Free energy of the repulsive lattice gas on the square–octagon lattice with two types of bond

The infinite square–octagon lattice has sites A, B, C and D in each cell (x,y). With a bare letter meaning cell 0, the bonds of type 1 are the translates of A–B, A–C, B–D and C–D; those of type 2 are the translates of A–D(0,−1) and B–C(−1,0). Each site holds n = 0 or 1 particles. The Boltzmann weight has a factor (1/8)^(nᵢnⱼ) for each bond of type 1, (3/5)^(nᵢnⱼ) for each bond of type 2 and 6^nᵢ for each site. Z sums these weights on a box of N sites with free boundaries. Bound p = lim (ln Z)/N, which is −βf per site.

Bounds are rounded outwards (lower ones down, upper ones up). Gaps and percentages come from the printed numbers.

Label sublattices by x + y mod 2, and give the states 0, 1 independent probabilities (16/19, 3/19) on A₀, B₁, C₁ and D₀; (5/19, 14/19) on A₁, B₀, C₀ and D₁. By Gibbs–Bogoliubov, p is at least any state's entropy plus its mean log weight, here 0.50625 + 0.11634 ln(1/8) + 0.05817 ln(3/5) + (17/38) ln 6, so p ≥ 1.0361.

Order the sites by y, then x, then letter, and write the weight as a product of one factor W per site, which depends on that site and on a few earlier ones, its shield. Summing over the last site turns its W into a number R(shield), and so on backwards, so each site multiplies Z by between min R and max R. Moving a positive factor from some sites in one W to their translates in another leaves p unchanged, and can make R more even. Each site is numbered 0, and its shield 1, 2, … is the first k of its list, but always includes those before the semicolon, with which it interacts.
A: D(0,−1); C(−1,0), D(1,−1), D(−1,0), D(2,−1), D(3,−1), D(−2,0), D(4,−1), D(−3,0)
B: A, C(−1,0); D(1,−1), D(−1,0), D(2,−1), D(−2,0), D(3,−1), D(−3,0), D(4,−1)
C: A; B, D(1,−1), D(2,−1), D(−1,0), D(3,−1), D(−2,0), D(4,−1), D(−3,0)
D: C, B; D(−1,0), D(−2,0), D(1,−1), D(2,−1), D(−3,0), D(3,−1), D(−4,0)

With nothing moved, only the sites that interact with site 0 matter.
A: W = (3/5)^(n₀n₁) · 6^n₀, so R(0) = 1 + 6 = 7, R(1) = 1 + 18/5 = 23/5.
B: W = (1/8)^(n₀n₁) · (3/5)^(n₀n₂) · 6^n₀, so R(00) = 1 + 6 = 7, R(01) = 1 + 18/5 = 23/5, R(10) = 1 + 3/4 = 7/4, R(11) = 1 + 9/20 = 29/20.
C: W = (1/8)^(n₀n₁) · 6^n₀, so R(0) = 1 + 6 = 7, R(1) = 1 + 3/4 = 7/4.
D: W = (1/8)^(n₀n₁ + n₀n₂) · 6^n₀, so R(00) = 1 + 6 = 7, R(01) = R(10) = 1 + 3/4 = 7/4, R(11) = 1 + 3/32 = 35/32.
Hence 23/5 × 29/20 × 7/4 × 35/32 ≤ e^(4p) ≤ 7 × 7 × 7 × 7, and 0.636 ≤ p ≤ 1.946.

At k = 1, move factors from 1 of A to 0 of D; 1 of B to 0 of A; 2 of B to 0 of C; 1 of C to 0 of A; 2 of D to 0 of B and 1 of D to 0 of C.
A: W = (3/5)^(n₀n₁) · 6^n₀ · (5/4)^n₁ · (5/12)^n₀ · (2/5)^n₀, and R = 2 always.
B: W = (1/8)^(n₀n₁) · (3/5)^(n₀n₂) · 6^n₀ · (12/5)^n₁ · (5/4)^n₂ · (3/7)^n₀, so R(00) = 1 + 18/7 = 25/7, R(01) = 5/4 + 27/14 = 89/28, R(10) = 12/5 + 27/35 = 111/35, R(11) = 3 + 81/140 = 501/140.
C: W = (1/8)^(n₀n₁) · 6^n₀ · (4/5)^n₀ · (5/2)^n₁ · (3/7)^n₀, so R(0) = 1 + 72/35 = 107/35, R(1) = 5/2 + 9/14 = 22/7.
D: W = (1/8)^(n₀n₁ + n₀n₂) · 6^n₀ · (4/5)^n₀ · (7/3)^(n₁ + n₂), so R(00) = 1 + 24/5 = 29/5, R(01) = R(10) = 7/3 + 7/5 = 56/15, R(11) = 49/9 + 49/120 = 2107/360.
Hence 2 × 111/35 × 107/35 × 56/15 ≤ e^(4p) ≤ 2 × 501/140 × 22/7 × 2107/360, and 1.070 ≤ p ≤ 1.221.

At k = 2, move factors from 1 of A to 0 of D; 1 of B to 0 of A; 2 of B to 0 of C; 1 of C to 0 of A; 2 of C to 0 of B; 2 of D to 0 of B; 1 of D to 0 of C and 1,2 of D to 0,2 of C.
A: W = (3/5)^(n₀n₁) · 6^n₀ · (39/31)^n₁ · (14/33)^n₀ · (11/27)^n₀, so R(00) = R(01) = 1 + 28/27 = 55/27, R(10) = R(11) = 39/31 + 364/465 = 949/465.
B: W = (1/8)^(n₀n₁) · (3/5)^(n₀n₂) · 6^n₀ · (33/14)^n₁ · (31/25)^n₂ · (31/21)^n₀ · (5/18)^n₀, so R(00) = 1 + 2.460 = 3.460, R(01) = 1.240 + 1.830 = 3.070, R(10) = 2.357 + 0.725 = 3.082, R(11) = 2.923 + 0.539 = 3.462.
C: W = (1/8)^(n₀n₁) · 6^n₀ · (25/31)^n₀ · (27/11)^n₁ · (21/31)^n₂ · (5/18)^n₀ · (17/7)^(n₀n₂), so R(00) = 1 + 1.344 = 2.344, R(01) = 0.6774 + 2.2112 ≈ 2.889, R(10) = 2.455 + 0.412 = 2.867, R(11) = 1.663 + 0.678 = 2.341.
D: W = (1/8)^(n₀n₁ + n₀n₂) · 6^n₀ · (31/39)^n₀ · (18/5)^(n₁ + n₂) · (7/17)^(n₁n₂), so R(00) = 1 + 4.769 = 5.769, R(01) = R(10) = 3.600 + 2.146 = 5.746, R(11) = 5.336 + 0.398 = 5.734.
Hence, rounding outwards, 55/27 × 3.070 × 2.341 × 5.734 ≤ e^(4p) ≤ 949/465 × 3.463 × 2.889 × 5.770, and 1.107 ≤ p ≤ 1.193.

Next, arbitrary moved factors are optimized for each side separately, the lower one by a local search. The upper bound is then the Markov entropy decomposition, which replaces the entropy per site by that of a site given its shield. Gaps are relative to Δ = p − 1.0053, the gain over uniformly random states, which is 0.158 at the midpoint of the best bounds.
k | shield states | p ≥ | p ≤ | gap/Δ | time
1 | 12 | 1.099 | 1.215 | 73% | 0.1 s
2 | 16 | 1.1606 | 1.1647 | 2.6% | 0.1 s
3 | 32 | 1.16269 | 1.16296 | 0.17% | 0.1 s
4 | 64 | 1.16274 | 1.16292 | 0.11% | 0.1 s
5 | 128 | 1.162819 | 1.162834 | 0.0095% | 0.2 s
6 | 256 | 1.1628215 | 1.1628310 | 0.0060% | 0.2 s
7 | 512 | 1.16282588 | 1.16282668 | 0.00051% | 0.4 s
8 | 1,024 | 1.16282604 | 1.16282654 | 0.00032% | 2 s
9 | 2,048 | 1.162826261 | 1.162826306 | 2.8×10⁻⁵% | 6 s

The Bethe approximation, 1.1513, lies 7.3% of Δ below the best lower bound. At k = 7, the upper bound is 1.946 with nothing moved, 1.2147 with one-site factors, 1.1628608 with pairs, 1.16282675 with triples and 1.16282668 with four-site factors, as with all factors.

The local distribution that attains the k = 9 upper bound has, uncertified, ⟨nᵢnⱼ⟩ = 0.076 on type 1, ⟨nᵢnⱼ⟩ = 0.178 on type 2 and ⟨nᵢ⟩ = 0.458, against 0.116, 0.116 and 0.447 in the product state. With the weight 6^(nᵢ) changed to w^(nᵢ), w = 1000/167 gives p ≤ 1.161911361 and w = 1503/250 gives p ≤ 1.163741569. As p is convex in ln w, with slope ⟨nᵢ⟩, chords to p ≥ 1.162826261 prove 0.45790 ≤ ⟨nᵢ⟩ ≤ 0.45812, averaged over sites.